The octupole polarizability of a harmonic well with a Lorentzian bump, in three dimensions

One particle moves in the 3D continuum with H = −½∇² + V and V = r²/2 + 7/(r² + 2). The positive function ψ = (1 + r²/2) exp(−r²/2) solves Hψ = Eψ with E = 7/2, and so is the ground state. For W = r³ P₃(cos θ), bound α = 2⟨Wψ|(H − E)⁻¹|Wψ⟩/⟨ψ|ψ⟩ from both sides, using only averages in ψ. Bounds are rounded outwards. Widths are taken from the printed bounds; other table entries, intermediate steps and diagnostics use unrounded values.

As an exception, percentages come from the printed numbers.

The density ψ² has ⟨r⁴⟩ = 405/44, ⟨r⁶⟩ = 357/8 and ⟨r⁸⟩ = 46683/176. With u = rψ′/ψ, ⟨u²r⁴⟩ = 2457/16, ⟨u²r⁶⟩ = 36855/32 and ⟨u²r⁸⟩ = 626535/64, and by parts ⟨2urᵏ⟩ = −(k + 3)⟨rᵏ⟩. The angular factor Y = P₃(cos θ) has mean square 1/7, and −r²∇²Y = 12Y.

For a trial response Fψ, the energy above E is ½⟨|∇F|²⟩, so Hylleraas's principle reads α ≥ ⟨4FW − |∇F|²⟩. With F = f(r)Y this is (1/7)⟨4fr³ − f′² − 12f²/r²⟩. The best multiple of r³ gives Kirkwood's α ≥ (1/7)×(357/4)²/(8505/44) = 3179/540 ≈ 5.887. Adding r⁵ gives the matrix [8505/44, 9639/8; 9639/8, 1727271/176] and source v = (357/4, 46683/88), so f = 230945r³/434403 − 1624r⁵/144801 and α ≥ (1/7)×41.4990 ≈ 5.9284.

From above, take any flow J that carries the induced charge, −∇·(ψ²J) = 2ψ²W. Then ⟨4FW − |∇F|²⟩ = ⟨|J|² − |J − ∇F|²⟩, so α ≤ ⟨|J|²⟩ (Thomson's principle), with no need for a gap. For J = aY r̂ + br∇Y, any a(r) fixes 12b = 2r⁴ + ra′ + (2 + 2u)a, and α ≤ (1/7)⟨a² + 12b²⟩. A purely angular flow gives α ≤ (1/21)⟨r⁸⟩ = 2223/176 ≈ 12.64. For a = cr², the bound is (1/84)[46683/44 − 2×(1785/4)c + Bc²], with B = 4×(2457/16) − 28×(405/44) = 15687/44. At c = 935/747 it is α ≤ 196589/32868 ≈ 5.982. Two terms have B = [15687/44, 17577/8; 17577/8, 2970513/176] and the source 5v, so a = 17875r²/12483 − 11320r⁴/386973 and α ≤ 5.9472.

With n terms on each side (powers 3, 5, 7, 9, … in f, and one lower in a):
n | ms | α ≥ | α ≤ | width/α
1 | 1 | 5.887 | 5.982 | 1.6%
2 | 4 | 5.928 | 5.948 | 0.34%
3 | 9 | 5.9350 | 5.9400 | 0.084%
4 | 18 | 5.9364 | 5.9381 | 0.029%
6 | 41 | 5.93698 | 5.93719 | 0.0035%
8 | 87 | 5.937033 | 5.937070 | 0.00062%
12 | 240 | 5.9370414 | 5.9370434 | 3.4×10⁻⁵%

Before rounding, the width is exactly ⟨|J − ∇F|²⟩. The flow accounts for 47% of it at n = 1 and 55% at n = 2. Kirkwood's value, 3179/540, is 0.84% too low. Read backwards with the last row, Unsöld's α ≤ 2⟨W²⟩/Δ limits the gap Δ from E to this channel's spectrum to at most 2.148.